Delsarte–Yudin bounds for 46 particles on a circle with the flat-topped repulsion exp(−(r/0.6)⁸)

N = 46 classical particles lie on the unit circle in ℝ², and r is the chord between two. The energy E sums exp(−(r/0.6)⁸) over all 1035 pairs, and E₀ is its minimum. Particles may coincide.

Bounds are rounded outwards (lower ones down, upper ones up). Gaps and the slack on the trial come from the printed bounds, and shares of the slack are rounded so that they add up.

Write exp(−(r/0.6)⁸) as f(t), with t = x·y = 1 − r²/2. For a pair at the angle θ put P_k(t) = cos kθ. By the addition theorem, each structure factor S_k = 1 + (1/23) Σ_pairs P_k(t) is a sum of squares. For h = Σ c_k P_k,
E = 1058 c₀ − 23 h(1) + Σ_pairs (f − h) + 23 Σ_(k≥1) c_k S_k,
so E₀ ≥ 1058 c₀ − 23 h(1) if h ≤ f and c₁, c₂, … ≥ 0. Numerically f = 0.183 + 0.344 P₁ + 0.286 P₂ + 0.203 P₃ + 0.112 P₄ + 0.0306 P₅ − 0.0283 P₆ − 0.0588 P₇ − 0.0623 P₈ + … The negative P₆ term rules out h = f.

Linear programs find h, and interval arithmetic proves h ≤ f. The dual optimum (uncertified) gives a particle w partners at each contact point t, and its first negative S_k shows the least degree worth trying next. Up to degree 2 nothing beats h = 0 noticeably.
degree | t (w) with w ≥ 0.01 | f(t) | lower bound | next S_k ≤ −0.002 (k ≤ 46) | seconds
3 | −0.711 (22.8), 0.687 (22.2) | <10⁻¹², 0.0001 | 0.05 | S₄ = −44 | 0.05
4 | −1 (9.1), −0.328 (18), 0.762 (16.5), 1 (1.4) | <10⁻¹², <10⁻¹², 0.047, 1 | 50.1 | S₅ = −40 | 0.04
5 | −0.876 (14.7), −0.073 (14.3), 0.755 (12.4), 1 (3.5) | <10⁻¹², <10⁻¹², 0.032, 1 | 90.6 | S₆ = −28 | 0.06
7 | −0.948 (9.5), −0.55 (10), 0.117 (10.4), 0.744 (10.7), 1 (4.4) | <10⁻¹², <10⁻¹², <10⁻¹², 0.017, 1 | 104.57 | S₁₀ = −12 | 0.04
10 | −1 (2.8), −0.909 (7.5), −0.528 (9.4), 0.121 (10.3), 0.744 (10.7), 1 (4.4) | <10⁻¹², <10⁻¹², <10⁻¹², <10⁻¹², 0.017, 1 | 104.64 | S₁₁ = −11 | 0.06
14 | −1 (2.3), …, 0.087 (8.9), 0.305 (1.6), 0.745 (10.5), 1 (4.4) | <10⁻¹², …, <10⁻¹², <10⁻¹², 0.018, 1 | 105.08 | S₁₅ = −11 | 0.07
46 | −1 (0.13), …, 0.518 (0.25), 0.643 (0.12), 0.744 (10.4), 1 (4.4) | <10⁻¹², …, <10⁻¹², 2×10⁻⁷, 0.017, 1 | 105.40 | – | 0.3

The best of 300 descents puts the particles on 8 sites, to within r = 0.02: 6 sites holding 6 and 2 sites holding 5. Pairs of sites lie at t = −1.000 (×4), −0.710 (×3), −0.708 (×2), −0.704 (×2), −0.702 (×1), −0.003 (×4), −2×10⁻⁵ (×2), 0.006 (×2), 0.706 (×5), 0.708 (×2), 0.710 (×1). Its S_k start 0.068, 0.041, 0.013, 6.7×10⁻⁶, 0.013, 0.052, 0.13, 46. Its verified energy gives 105.40 ≤ E₀ ≤ 110.24. Random positions average 188.90, so the correlation energy (the amount that the upper bound saves) is 78.66. Relative to the correlation energy, the gap is 140% at degree 3, 76% at 4, 25% at 5, 7.2% at 7, 7.1% at 10, 6.6% at 14 and 6.2% at 46.

A short certificate is exactly
h = 0.12045 + 0.237 P₁ + 0.2178 P₂ + 0.1799 P₃ + 0.1286 P₄ + 0.0754 P₅ + 0.0327 P₆ + 0.008 P₇,
with h ≤ f proved on 21 subintervals. It has h(1) = 0.99985 against f(1) = 1, so E₀ ≥ 104.43. Its slack on the trial is 5.81. From unrounded values, the S_k supply 12.3% of that, including S₁ (6.4%) and S₂ (3.5%). The table shares out the rest, assigning the trial's pairs to the nearest local minimum of f − h.
t | P₁, P₂, P₃, P₄, P₅, P₆, P₇ | f | h | pairs | share of slack
−0.948 | −0.948, 0.797, −0.564, 0.272, 0.049, −0.364, 0.642 | <10⁻¹² | −0.00015 | 132 | 1.7%
−0.554 | −0.554, −0.386, 0.982, −0.702, −0.204, 0.928, −0.824 | <10⁻¹² | −0.00021 | 264 | 4.0%
0.118 | 0.118, −0.972, −0.347, 0.89, 0.558, −0.759, −0.737 | <10⁻¹² | −0.00001 | 264 | 6.6%
0.744 | 0.744, 0.107, −0.585, −0.977, −0.869, −0.316, 0.399 | 0.01672 | 0.01657 | 265 | 75.1%
1 | 1, 1, 1, 1, 1, 1, 1 | 1.00000 | 0.99985 | 110 | 0.3%

The same h gives E₀ ≥ 0.060225N² − 0.499925N for every N.
N | lower | trial's sites × occupancy | upper
44 | 94.59 | 2×6 + 4×5 + 3×4 | 99.96
45 | 99.45 | 5×6 + 3×5 | 105.23
46 | 104.43 | 6×6 + 2×5 | 110.24
47 | 109.54 | 1×7 + 5×6 + 2×5 | 116.25
48 | 114.76 | 1×7 + 6×6 + 1×5 | 121.26

Must particles come close? If all pairs have r ≥ r₀, h ≤ f is only needed there, and degree 46 gives E ≥ 106.11 for r₀ = 0.02 and E ≥ 113.58 for r₀ = 0.05. The last exceeds the upper bound, so every ground state has a pair with r < 0.05.